Four electrons in a box with a barrier, in one dimension

Four electrons (ħ = m = 1) move in the continuum between hard walls at x = ±3, in the potential v(x) = 0.5χ[0.5, 1.5], where χ is 1 on its interval and 0 elsewhere. They have the softened Coulomb repulsion w(r) = 1/√(r² + 0.25). E is the lowest singlet, and E′ the lowest triplet.

Bounds, including those on w, one-electron levels and Onsager's cost, are rounded outwards (lower ones down, upper ones up). Gaps and the percentage recovered come from the printed numbers.

The lowest one-electron levels are:
orbital | free wavenumber | energy to first order in v | certified at least
1 | (1/6)π | 0.137 + 0.123 | 0.224
2 | (1/3)π | 0.548 + 0.118 | 0.682
3 | (1/2)π | 1.234 + 0.030 | 1.262
4 | (2/3)π | 2.193 + 0.101 | 2.298
Dropping w gives E ≥ 2 × 0.224 + 2 × 0.682 = 1.812, and w ≥ w(6) ≥ 0.166 for each of six pairs raises that to 2.808.

Onsager: w is positive definite, so the four electrons with countercharges 0.9, 1, 0.9 and 1 at −2, −0.75, 0.75 and 2 have energy ≥ 0, self-terms included. In place of their repulsion, v gains 0.9w(|x + 2|) + w(|x + 0.75|) + 0.9w(|x − 0.75|) + w(|x − 2|), at a cost of ½(4 + 0.9² + 1² + 0.9² + 1²)w(0) + 1.8w(1.25) + 0.9w(1.5) + 1.81w(2.75) + 0.9w(4) ≤ 10.398. The new levels give E ≥ 2 × 3.425 + 2 × 3.777 − 10.398 = 4.006, recovering 54% of w's effect (about 4.10).

A preliminary trial state gives E ≤ 5.92. Bazley's inequality w ≥ P[P(w + c)⁻¹P]⁻¹P − c holds for any projection P and shift c > 0. If P keeps the orbital products with energy under the cutoff 5.92 + 6c, all others stay at or above 5.92, and a finite matrix gives the bound. Projected singly, the pairs in the orbitals (1,1,2,2), even or odd under exchange, would trade means for harmonic means:
pair | number | ⟨w⟩ | 1/⟨1/(w + 0.2)⟩ − 0.2
(1,1) even | 1 | 1.044 | 0.826
(1,2) odd | 3 | 0.742 − 0.250 ≈ 0.492 | 0.435
(1,2) even | 1 | 0.742 + 0.250 ≈ 0.992 | 0.762
(2,2) even | 1 | 0.892 | 0.602
First order is about 1.812 + 1.044 + 3 × 0.492 + 0.992 + 0.892 ≈ 6.216. The cutoff 7.12 keeps 33 singlets and gives 5.864. The best trial state's main configurations in the first eight orbitals have these uncertified weights.
orbitals | energy | in that matrix's lowest state | in the best trial state
(1,1,2,2) | 2 × 0.224 + 2 × 0.682 = 1.812 | 0.8607 | 0.8569
(1,2,2,3) | 0.224 + 2 × 0.682 + 1.262 = 2.850 | 0.0696 | 0.0659
(1,1,2,4) | 2 × 0.224 + 0.682 + 2.298 = 3.428 | 0.0246 | 0.0244
(1,1,3,3) | 2 × 0.224 + 2 × 1.262 = 2.972 | 0.0163 | 0.0189
(1,1,2,3) | 2 × 0.224 + 0.682 + 1.262 = 2.392 | 0.0097 | 0.0086
(1,2,3,4) | 0.224 + 0.682 + 1.262 + 2.298 = 4.466 | 0.0037 | 0.0044
(2,2,3,3) | 2 × 0.682 + 2 × 1.262 = 3.888 | 0.0033 | 0.0039
all others | – | 0.0121 | 0.0170

Rayleigh–Ritz gives upper bounds, and gaps are relative to w's effect, 4.10.
c | cutoff | states | lower | upper | gap | time
0.2 | 7.12 | 33 | 5.864 | 5.930 | 1.6% | 70 ms
0.7 | 10.12 | 84 | 5.901 | 5.920 | 0.46% | 90 ms
1.5 | 14.92 | 203 | 5.9119 | 5.9171 | 0.13% | 0.14 s
3 | 23.92 | 573 | 5.91557 | 5.91635 | 0.019% | 0.45 s
5 | 35.92 | 1380 | 5.91609 | 5.91626 | 0.0041% | 2.2 s
At the fixed cutoff 23.92, c = 0.15 gives 5.91381, c = 1.5 gives 5.91514, c = 3 gives 5.91557 and c = 3.3 gives only the omitted states' 23.92 − 6 × 3.3 = 4.12. Altogether 5.91609 ≤ E ≤ 5.91626.

The same method encloses the other states.
state | bound without w | main orbitals and weight | lower | upper | minus E
lowest triplet | 2.392 | (1,1,2,3), 90% | 6.36274 | 6.36348 | [0.44648, 0.44739]
lowest quintet | 4.466 | (1,2,3,4), 98% | 7.834696 | 7.834738 | [1.918436, 1.918648]
The ratio of the quintet's excitation energy to the triplet's lies in [4.2880, 4.2973].

Other repulsions give:
w | E | E′ − E
0.1/√(r² + 0.25) | [2.25077, 2.25082] | [0.55933, 0.55943]
0.25/√(r² + 0.25) | [2.89120, 2.89138] | [0.53365, 0.53398]
0.5/√(r² + 0.25) | [3.92813, 3.92854] | [0.49920, 0.50000]
1.5/√(r² + 0.25) | [7.8170, 7.8181] | [0.4015, 0.4052]